Classical Heisenberg spins on the checkerboard lattice, with J₁, J₂, J₄, J₅ and J₅′

The infinite checkerboard lattice consists of the integer points (x, y) with x + y odd, with metric R² = x² + y². Only symmetries that also keep the grid of points with x and y both even count. Each site has a classical unit vector S in three dimensions, and H = Σ J Sᵢ·Sⱼ, counting each pair once, with couplings labelled by symmetry class.

class | R² | example | pairs per site
1 | 2 | (1,0) to (0,1) | 2
2 | 4 | (−1,0) to (1,0) | 1
4 | 10 | (3,0) to (0,1) | 4
5 | 16 | (−3,0) to (1,0) | 1
5′ | 16 | (0,1) to (4,1) | 1

Bound the ground-state energy per site, E₀, for (J₁, J₂, J₄, J₅, J₅′) = (−10, 8, 2, −5, 2), (8, −4, −6, 1, 7), (10, 4, −1, −1, 1) and (−4, 1, 1, 1, 1).

Decimal bounds are rounded outwards (lower ones down, upper ones up). Gaps come from the printed bounds.

The Luttinger–Tisza method relaxes |S| = 1 on every site to ⟨|S|²⟩ = 1 on average. The energy is then a quadratic form in Fourier modes, so E₀ ≥ min λ(k), where λ is the lowest eigenvalue of Λ = ½ Σ J e^(ik·r), summed over the separations r from one sublattice to another. Here k·r = ux + vy, and the sublattices are those of (0,1) and (1,0). The nonzero upper entries are
Λ₁₁ = J₂ cos 2v + J₅ cos 4v + J₅′ cos 4u
Λ₁₂ = 2J₁ cos u cos v + 2J₄(cos 3u cos v + cos u cos 3v)
Λ₂₂ = J₂ cos 2u + J₅ cos 4u + J₅′ cos 4v

Symmetric points of the zone, with some exact eigenvalues, are:
k₁ = (0°, 0°): J₂ + J₅ + J₅′ − 2J₁ − 4J₄, 2J₁ + J₂ + 4J₄ + J₅ + J₅′
k₂ = (90°, 0°): J₅ + J₅′ − J₂, J₂ + J₅ + J₅′
k₃ = (90°, 90°): J₅ + J₅′ − J₂ (×2)

For (−10, 8, 2, −5, 2), in terms of each class's mean C = ⟨Sᵢ·Sⱼ⟩, the energy per site is E = −20C₁ + 8C₂ + 8C₄ − 5C₅ + 2C₅′ ≥ −43. A squared sum of the spins a, b, c, … of a cluster is never negative, and averaging it over the cluster's symmetry images constrains these means. Brackets give the classes of its pairs. Elaborate squares can do better than simple ones, but are listed only where they match the best bound from λ.
On the 4-site cluster a (0,−1), b (−3,0), c (1,0), d (0,1) [ac, cd in class 1; ad in 2; ab, bd in 4; bc in 5], ⟨|a + 2b − 2c + d|²⟩ = 10 − 8C₁ + 2C₂ + 8C₄ − 8C₅, so L₁ = 5 − 4C₁ + C₂ + 4C₄ − 4C₅ ≥ 0.
On the 5-site cluster a (0,−1), b (−1,0), c (1,0), d (3,0), e (0,1) [ab, ac, be, ce in 1; ae, bc, cd in 2; ad, de in 4; bd in 5], ⟨|2a − 2b − c + d + 2e|²⟩ = 14 − 24C₁ + 10C₂ + 8C₄ − 4C₅, so L₂ = 7 − 12C₁ + 5C₂ + 4C₄ − 2C₅ ≥ 0. So E + 15 = (1/2)L₁ + (3/2)L₂ + 2(1 + C₅′) ≥ 0.
In floating point, λ = −7, −11, −11 at the symmetric points. The least found is −15, at k = (90°, 45°).
Coplanar spins at azimuth k·r + φ on the site at r (one φ for each sublattice), with k = (60°, 60°), φ = (0°, 0°), all at polar angle 90° (as whenever none is given), have C = (1/4, −1/2, −1/2, −1/2, −1/2) and E = −23/2. Coplanar spins, optimized in the 32-site cell with periods (8,0), (0,8) (directions not listed), have C = (0, −1, 0, 1, −1) and E = −15. So E₀ = −15. Relative to the size of the upper bound, the gaps were 187% (bonds) and 0 (squares). The lower bound used only ⟨|S|²⟩ = 1, so it holds for every mode. The uniform mode has eigenvalue −7, so at magnetization M, E ≥ −15 + 8M², and a field h ≥ 16, which adds −hM, saturates the spins.

For (8, −4, −6, 1, 7), E = 16C₁ − 4C₂ − 24C₄ + C₅ + 7C₅′ ≥ −52.
On a (0,−1), b (1,0), c (3,0), d (0,1) [ab, bd in 1; ad, bc in 2; ac, cd in 4], ⟨|a + b − c + d|²⟩ = 4 + 4C₁ − 4C₄, so L₃ = 1 + C₁ − C₄ ≥ 0.
On a (0,−1), b (−1,0), c (1,0), d (−2,1), e (0,1), f (1,2) [ab, ac, bd, be, ce, ef in 1; ae, bc in 2; cf, de in a further class 2′, with R² = 4; ad, bf in a further class 3, with R² = 8; af, cd, df in 4], ⟨|c + e + 2f − a − b − 2d|²⟩ = 12 + 8C₁ − 4C₂ − 16C₄, so L₄ = 3 + 2C₁ − C₂ − 4C₄ ≥ 0. So E + 28 = 8L₃ + 4L₄ + (1 + C₅) + 7(1 + C₅′) ≥ 0.
Here λ = −4, 4, 12 at the symmetric points. The least found is −28, at k = (45°, 45°).
Coplanar spins with k = (45°, 45°), φ = (0°, 180°) have C = (−1/2, 0, 1/2, −1, −1) and E = −28. So E₀ = −28. The gaps were 86% (bonds) and 0 (squares).

For (10, 4, −1, −1, 1), E = 20C₁ + 4C₂ − 4C₄ − C₅ + C₅′ ≥ −30.
On (−1,0), (1,0), (3,0) [ab, bc in 2; ac in 5], L₅ = ⟨|a − b + c|²⟩ = 3 − 4C₂ + 2C₅ ≥ 0.
On the sites of L₃, L₆ = ⟨|a + 2b − c + d|²⟩ = 7 + 8C₁ − 2C₂ − 4C₄ ≥ 0.
On the centred square a (0,−1), b (2,−1), c (1,0), d (0,1), e (2,1) [ac, bc, cd, ce in 1; ad, be in 2; ab, de in 2′; ae, bd in 3], ⟨|a + b + 3c + d + e|²⟩ = 13 + 24C₁ + 4C₂ + 4C₂′ + 4C₃ ≥ 0. On a (0,−1), b (2,−1), c (−1,0), d (3,0), e (0,1), f (2,1) [ac, bd, ce, df in 1; ae, bf in 2; ab, ef in 2′; af, be in 3; ad, bc, cf, de in 4; cd in 5], ⟨|b + d + f − a − c − e|²⟩ = 6 + 8C₁ + 4C₂ − 8C₄ − 2C₅ − 4C₂′ − 4C₃, so 3 + 4C₁ + 2C₂ − 4C₄ − C₅ − 2C₂′ − 2C₃ ≥ 0. Adding these two with weights 1 and 2 cancels C₂′ and C₃ and leaves L₇ = 19 + 32C₁ + 8C₂ − 8C₄ − 2C₅ ≥ 0.
On a (0,−1), b (2,−1), c (−1,0), d (3,0), e (0,1), f (2,1) [ac, bd, ce, df in 1; ae, bf in 2; ab, ef in 2′; af, be in 3; ad, bc, cf, de in 4; cd in 5], ⟨|b + d + f − a − c − e|²⟩ = 6 + 8C₁ + 4C₂ − 8C₄ − 2C₅ − 4C₂′ − 4C₃, so 3 + 4C₁ + 2C₂ − 4C₄ − C₅ − 2C₂′ − 2C₃ ≥ 0. On a (1,0), b (3,0), c (0,1), d (4,1), e (1,2), f (3,2) [ac, bd, ce, df in 1; ab, ef in 2; ae, bf in 2′; af, be in 3; ad, bc, cf, de in 4; cd in 5′], ⟨|a + b + 3c + 3d + e + f|²⟩ = 22 + 24C₁ + 4C₂ + 24C₄ + 18C₅′ + 4C₂′ + 4C₃, so 11 + 12C₁ + 2C₂ + 12C₄ + 9C₅′ + 2C₂′ + 2C₃ ≥ 0. Adding these two cancels C₂′ and C₃ and leaves L₈ = 14 + 16C₁ + 4C₂ + 8C₄ − C₅ + 9C₅′ ≥ 0. So E + 13 = (1/12)L₅ + (1/6)L₆ + (19/36)L₇ + (1/9)L₈ ≥ 0.
Here λ = −12, −4, −4 at the symmetric points. The least found is −13, at k = (30°, 30°).
Coplanar spins with k = (30°, 30°), φ = (0°, 180°) have C = (−3/4, 1/2, 0, −1/2, −1/2) and E = −13. So E₀ = −13. The gaps were 131% (bonds) and 0 (squares).

For (−4, 1, 1, 1, 1), E = −8C₁ + C₂ + 4C₄ + C₅ + C₅′ ≥ −15.
On the square a (0,−1), b (−1,0), c (1,0), d (0,1) [ab, ac, bd, cd in 1; ad, bc in 2], ⟨|b + c − a − d|²⟩ = 4 − 8C₁ + 4C₂, so L₉ = 1 − 2C₁ + C₂ ≥ 0.
On the sites of L₃, ⟨|a − b + c + d|²⟩ = 4 − 4C₁ + 4C₄, so L₁₀ = 1 − C₁ + C₄ ≥ 0. So E + 33/4 = (1/4)L₅ + 2L₉ + 4L₁₀ + (1/2)(1 + C₅) + (1 + C₅′) ≥ 0.
Here λ = −1, 1, 1 at the symmetric points. The least found is −8.0313, at k = (43.2°, 43.2°). A grid of N steps along each reciprocal period misses at most B(2π/N)²/8, where B sums bounds on Λ's second derivatives in those phases. With B = 24, the grids N = 8, 64, 8192 (refined only where needed, in interval arithmetic) have the least λ = −8, −8.0212, −8.0312, and so prove E₀ ≥ −9.9, −8.051, −8.0313.
Coplanar spins with k = (43.2°, 43.2°), φ = (0°, 0°) have C = (0.53140, 0.06279, −0.46466, −0.99211, −0.99211) and E ≤ −8.0312. So −8.0313 ≤ E₀ ≤ −8.0312. The gaps were 87% (bonds), 2.7% (squares) and 0.0012% (Luttinger–Tisza, all from the grid and rounding).